Relaxation rate of a birth–death process with mate-limited reproduction

A count n = 0, 1, 2, … rises by one at rate b(n) = 3(n + 1) + 6n²/(n + 1) (stimulated and spontaneous emission + mate-limited reproduction) and falls by one at rate d(n) = 0.1n(n − 1)(n − 2) + 2n(n + 2) (three-body loss + recombination with an excess partner). Bound the generator's gap Δ, with no cut-off on n.

Bounds are rounded outwards (lower ones down, upper ones up), and the constant B in Hardy's inequality is rounded up. Percentages come from the printed bounds.

For any observable f, the differences f(n+1) − f(n) decay under a tridiagonal matrix whose row n is −d(n), a(n) = b(n) + d(n+1), −b(n+1). Constants drop out, so its lowest level is Δ. A positive trial vector with successive ratios v(n) gives Chen's Barta-type bound Δ ≥ inf κ(n), κ = a(n) − d(n)/v(n−1) − b(n+1)v(n).
With v = 1, κ = (3n⁴ + 46n³ + 87n² − 16n)/[10(n + 1)(n + 2)], and runs 0, 2, 6.1, 11.1, 16.8, 162/7, …. Its least value is at n = 0, and gives no bound.

From π(n+1)/π(n) = b(n)/d(n+1), the equilibrium π runs 0.48, 0.24, 0.14, 0.075, 0.038, 0.017, 0.0068, 0.0024, …, with median 1. Hardy's inequality gives Δ ≥ 1/(4B), where B is the largest product of a tail's probability and the resistance Σ1/(πb) between it and the median. From the unrounded π, the largest on each side are 1/b(0) = 1/3 for n = 0 and 0.277 × 0.461 for n ≥ 2. So Δ ≥ 1/(4 × 0.334) ≥ 0.748.

To force κ ≥ x, take p(n) = b(n+1)v(n) from the pivots p(n) = a(n) − x − b(n)d(n)/p(n−1):
n | b | d | a | p at x = 4, rounded down | at 4.2, up
0 | 3 | 0 | 9 | 5 | 4.8
1 | 9 | 6 | 25 | 10.2 | 9.55
2 | 17 | 16 | 47.6 | 16.9 | 15
3 | 25.5 | 30.6 | 75.9 | 25.7 | 19.7
4 | 34.2 | 50.4 | 110.2 | 39.1 | 18.6
5 | 43 | 76 | 151 | 63.4 | −28.8
6 | 363/7 | 108 | 1392/7 | – | –
As p(5) ≥ b(6), continue with v = 1. Then κ(6 + j) − 4 ≥ (3j⁴ + 118j³ + 1523j² + 7988j + 14620)/[10(j + 7)(j + 8)] ≥ 0, so Δ ≥ 4. The pivot −28.8 shows that a finite block has a level at or below 4.2, so Δ ≤ 4.2.

The same two tests, with x optimized:
pivots kept | tail v | Δ ≥ | Δ ≤ | width over the best upper bound | seconds
2 | 1 | 1.13 | 6.14 | 122% | 0.1
3 | 1 | 2.60 | 5.03 | 59% | 0.1
5 | 1 | 3.94 | 4.28 | 8.3% | 0.1
7 | 1 | 4.098 | 4.130 | 0.78% | 0.1
9 | 1 | 4.10938 | 4.1114 | 0.049% | 0.1
10 | 1 | 4.10984 | 4.11028 | 0.011% | 0.1
12 | 1 | 4.10994 | 4.10997 | <0.001% | 0.1

So 4.10994 ≤ Δ ≤ 4.10997, a width of under 0.001% of the upper bound. Hardy reaches 18% of that bound. The test function n has ⟨b⟩/Var n ≈ 10.5/1.85, about 1.38 times that bound (uncertified).